Grand potential of free fermions on the close-packed triangular bilayer at T = 1

The infinite close-packed triangular bilayer has sites A and B in each cell (r₁,r₂). The bonds are A–A(1,0), A–A(0,1), A–A(1,−1), A–B, A–B(−1,0), A–B(0,−1), B–B(1,0), B–B(0,1), B–B(1,−1) and their translates, where a bare letter means cell 0. Spinless fermions hop with the one-particle matrix h, whose elements are −1 on every bond, with site energies 1 on A and −1 on B measured from the chemical potential. With Boltzmann's constant 1, bound W = −T ln 2 − Ω, where Ω is the grand potential per site.

Bounds are rounded outwards (lower ones down, upper ones up), and the gaps between them come from the printed numbers.

Over h's eigenvalues ε, Ω = ⟨ε⟩/2 − T⟨ln 2cosh(ε/2T)⟩. So W is the mean of g(x) = ln cosh((1/2)√x) over the spectrum of x = h². As a sum of T ln(1 + x/ν²) over Matsubara frequencies ν, g has derivatives of alternating sign. The largest absolute row sum of h is 10, so x ≤ 100.

Summing the squares in a row of hᵏ gives the diagonal of h²ᵏ.
At A, h²: 10×1² = 10; h⁴: 10² + 6×4² + 12×2² + 12×1² = 256; h⁶: 3×36² + 6×26² + 3×20² + 6×16² + 6×9² + 8² + 15×6² + 18×3² + 6×1² = 11938.
At B, h²: 10×1² = 10; h⁴: 10² + 6×5² + 6×4² + 12×2² + 6×1² = 400; h⁶: 52² + 6×40² + 3×36² + 3×20² + 6×18² + 6×16² + 6×12² + 6×9² + 3×6² + 18×3² + 6×1² = 22498.

For k = 0, 1, …, the moments mₖ = ⟨xᵏ⟩ begin 1, 10, 328, 17218, 1079044, 72883960, 5128584250, 370730058394. The means of (100 − x)xᵏ begin 90, 672, 15582, 642756, 35020440, 2159811750.

A Gauss, Radau or Lobatto rule replaces the spectrum by a few weighted nodes with the same moments up to order K, fixing none, one or both ends of x's range as nodes. The others are the roots of a polynomial that is orthogonal under the weight which vanishes at those ends. The rule integrates a Hermite interpolant of g, whose remainder has one sign, so rules with a node at 0 give lower bounds and the others upper bounds.
K = 1: Lobatto gives (9/10) g(0) + (1/10) g(100), so W ≥ 0.430.
   Gauss gives g(10), so W ≤ 0.930.
K = 2: Radau gives (57/82) g(0) + (25/82) g(164/5), so W ≥ 0.662.
   Radau gives (675/694) g(112/15) + (19/694) g(100) ≈ 0.716 + 0.118, so W ≤ 0.834.
K = 3: Lobatto gives 0.6102 g(0) + 0.3773 g(371/16) + 0.01251 g(100) ≈ 0 + 0.6499 + 0.0539, so W ≥ 0.703.
   Gauss, from the roots of 38x² − 2323x + 10766, gives 0.9030 g(5.052) + 0.09697 g(56.08) ≈ 0.480 + 0.296, so W ≤ 0.776.
K = 4: Radau, from the roots of 5383x² − 428578x + 4788909, gives 0.4738 g(0) + 0.47077 g(13.444) + 0.05547 g(66.17) ≈ 0 + 0.5486 + 0.1872, so W ≥ 0.735.
   Radau, from the roots of 26411x² − 1316026x + 5253703, gives 0.8704 g(4.376) + 0.12413 g(45.452) + 0.005490 g(100) ≈ 0.408 + 0.333 + 0.024, so W ≤ 0.765.
K = 5: Lobatto, from the roots of x² − 71.475x + 700.85, gives 0.4370 g(0) + 0.49413 g(11.731) + 0.06667 g(59.74) + 0.002203 g(100) ≈ 0 + 0.520 + 0.211 + 0.009, so W ≥ 0.740.
   Gauss, from the roots of 756251x³ − 74723376x² + 1559989508x − 4111757470, gives 0.7678 g(3.074) + 0.1921 g(25.00) + 0.04011 g(70.73) ≈ 0.264 + 0.348 + 0.141, so W ≤ 0.753.

Gaps are relative to the last row's midpoint, W ≈ 0.747, and some odd K are skipped.
K | W ≥ | W ≤ | gap/W
6 | 0.7444 | 0.7503 | 0.79%
7 | 0.7452 | 0.7478 | 0.35%
8 | 0.7461 | 0.7474 | 0.17%
10 | 0.74660 | 0.74685 | 0.033%
12 | 0.746685 | 0.746741 | 0.0075%
14 | 0.746701 | 0.746715 | 0.0019%
16 | 0.7467061 | 0.7467090 | 0.00039%
18 | 0.74670708 | 0.74670776 | 9.1×10⁻⁵%
These rules and 20 exact moments took 0.2 s. The high-temperature series begins 5/4 − 41/24 + 8609/1440 − 4585937/161280 ≈ −22.91, with growing terms. Over a range of T, K = 8 gives:
T | W ≥ | W ≤
4 | 0.290345 | 0.290346
2 | 0.501337 | 0.501344
1 | 0.7461 | 0.7474
1/2 | 0.944 | 0.962
1/4 | 1.059 | 1.113

Now reverse the hopping's sign on the A–A(0,1) and B–B(1,0) bonds.
At A, h²: 10×1² = 10; h⁴: 10² + 2×5² + 4×3² + 12×2² + 6×1² = 240; h⁶: 2×32² + 3×28² + 2×24² + 2×16² + 2×14² + 3×12² + 2×10² + 4×8² + 2×6² + 4² + 16×3² + 7×2² + 14×1² = 7618.
At B, h²: 10×1² = 10; h⁴: 10² + 12×2² + 12×1² = 160; h⁶: 2×22² + 2×18² + 3×16² + 12² + 2×10² + 5×4² + 16×3² + 11×2² + 14×1² = 3010.
The moments become 1, 10, 200, 5314, 170308, 6203960, …, first differing at m₂. With the same K for both models, it takes K = 3 to prove that this lowers Ω, by W ≥ 0.789 against the old bound, W ≤ 0.776.